Closed-form bounds for a benzenoid C₃₄H₂₀ hydrocarbon of eight rings in the Hubbard model

The molecule is C₃₄H₂₀, with the SMILES c1ccc2c(c1)ccc1cc3c(ccc4c5cc6ccc7ccccc7c6cc5ccc34)cc12. Its 34 carbons, numbered in that order, have one π orbital each, and the 41 bonds are 1–2–3–4–5–6, 7–8–…–32, 33–34, 1–6, 4–34, 5–7, 9–34, 11–32, 12–33, 15–32, 16–29, 18–27 and 21–26. The Hamiltonian is H = −t Σ hᵢⱼ + U Σ nᵢ↑nᵢ↓, where hᵢⱼ = Σσ (c†ᵢσ cⱼσ + h.c.) hops along a bond. Here t = 1 and U = 6, so energies are in units of t.

We bracket E₀, the lowest energy of this finite lattice model with 34 π electrons, from the bond graph and its spectrum. Working figures are rounded, while bounds come from interval arithmetic.

Bounds are rounded outwards (lower ones down, upper ones up), and working figures to the nearest. Gaps and percentages come from the printed bounds.

The graph is bipartite, with the 17 atoms 1, 3, 5, 8, 10, 12, 14, 16, 18, 20, 22, 24, 26, 28, 30, 32 and 34 on one sublattice and 17 on the other, so by Lieb's theorem the ground state has spin 0. Its adjacency matrix A has no zero eigenvalues, and the eigenvalues are ±x, where y = x² solves y¹⁷ − 41y¹⁶ + 758y¹⁵ − … − 2025 = 0. So x = 2.566716, 2.459500, 2.306855, 2.056634, 1.798743, 1.671608, 1.514793, 1.459899, 1.372484, 1.271000, 1.148803, 1.114314, 0.855071, 0.795752, 0.667535, 0.582062 and 0.382738. Dropping the repulsion gives E₀ ≥ −2Σx ≥ −48.050.

At half filling the repulsion equals 3Σ(nᵢ − 1)². Shared equally among each atom's bonds, it leaves 41 dimers, whose lowest states are singlets at w/2 − √(w²/4 + 4), with w the mean of 6/degree over the two ends.

degrees | bonds | w | energy ≥
2 and 2 | 10 | 3 | −1.0000
2 and 3 | 20 | 5/2 | −1.1085
3 and 3 | 11 | 2 | −1.2361

These add up to −45.7671. Give each atom all of its repulsion and half of each hop. Its d neighbours act as one orbital with hopping √d/2, so that star's lowest energy is 1.5 − √(2.25 + d). With 20 of degree 2 and 14 of degree 3, E₀ ≥ −20×0.5616 − 14×0.7913 = −22.3102.

Langer and Mattis's bound splits H − 51 by spin, into two copies of Tσ + 1.5Σsᵢ(nᵢσ − ½), where Tσ is one spin's hopping and sᵢ = 2nᵢ,−σ − 1 = ±1 is conserved. With s the diagonal matrix of those signs, each is at least −½tr√(A² + 2.25 − 1.5(As + sA)). Changing sign on one sublattice reverses only the last term, so by concavity it can be dropped:
E₀ ≥ 51 − tr√(A² + 2.25) ≈ 51 − 2(2.9729 + 2.8808 + 2.7517 + 2.5455 + 2.3421 + 2.2459 + 2.1318 + 2.0932 + 2.0332 + 1.9661 + 1.8894 + 1.8686 + 1.7266 + 1.6980 + 1.6418 + 1.6090 + 1.5481) = −20.8894, and the certified bound is E₀ ≥ −20.890.

For upper bounds, let the two spins fill the negative levels of −A with opposite staggered potentials ±Δ. At Δ = 2.6, with ω = √(x² + Δ²), each eigenvalue ±x contributes −x²/ω to the hopping energy and Δ/ω to the total staggered moment.

x | eigenvalues | ω | x²/ω | Δ/ω
2.566716 | 2 | 3.65350 | 1.80321 | 0.71165
2.459500 | 2 | 3.57899 | 1.69018 | 0.72646
2.306855 | 2 | 3.47586 | 1.53101 | 0.74802
2.056634 | 2 | 3.31508 | 1.27591 | 0.78429
1.798743 | 2 | 3.16156 | 1.02338 | 0.82238
1.671608 | 2 | 3.09100 | 0.90400 | 0.84115
1.514793 | 2 | 3.00909 | 0.76256 | 0.86405
1.459899 | 2 | 2.98183 | 0.71476 | 0.87195
1.372484 | 2 | 2.94002 | 0.64071 | 0.88435
1.271000 | 2 | 2.89404 | 0.55820 | 0.89840
1.148803 | 2 | 2.84249 | 0.46429 | 0.91469
1.114314 | 2 | 2.82873 | 0.43896 | 0.91914
0.855071 | 2 | 2.73700 | 0.26713 | 0.94995
0.795752 | 2 | 2.71905 | 0.23288 | 0.95622
0.667535 | 2 | 2.68433 | 0.16600 | 0.96858
0.582062 | 2 | 2.66436 | 0.12716 | 0.97584
0.382738 | 2 | 2.62802 | 0.05574 | 0.98934

The hopping energy is −25.31216, and the moment per atom is m = 0.872145. Each atom's double occupancy is (1 − mᵢ²)/4, and uneven moments only lower the total, so this spin-density wave's repulsion is at most 51(1 − m²) ≈ 12.20752, and E₀ ≤ −13.104. A self-consistent unrestricted determinant reaches −13.130, with |n↑ − n↓| = 0.89 (1, 2, 3, 6, 7, 8, 10, 13, 14, 17, 19, 20, 22, 23, 24, 25, 28, 30, 31, 33) and 0.84 (4, 5, 9, 11, 12, 15, 16, 18, 21, 26, 27, 29, 32, 34) on the atoms in brackets.

A product of singlets puts the six-electron ground state on the hexagons {1, 2, 3, 4, 5, 6}, {9, 10, 11, 12, 33, 34}, {15, 16, 29, 30, 31, 32} and {21, 22, 23, 24, 25, 26} (at most −2.6485 each) and the two-electron one on 7–8, 13–14, 17–18, 19–20 and 27–28 (3 − √13 = −0.6056 each). The other 12 bonds average to zero, so E₀ ≤ −13.621.

With the product of singlets, −20.890 ≤ E₀ ≤ −13.621, a gap of 53% of that state's binding energy from separate atoms. Redoing the closed-form constructions at other U, with Δ retuned (to 0, the free determinant, for U ≤ 2), gives:

U | E₀ ≥ | ≤ spin-density wave | ≤ product of singlets | gap to the best of these
0.5 | −44.044 | −43.799 | −37.928 | 0.56%
1 | −40.505 | −39.549 | −34.212 | 2.4%
2 | −34.628 | −31.049 | −27.817 | 12%
4 | −26.322 | −18.768 | −18.816 | 40%
8 | −17.148 | −10.004 | −10.553 | 62%
16 | −9.689 | −5.092 | −5.472 | 77%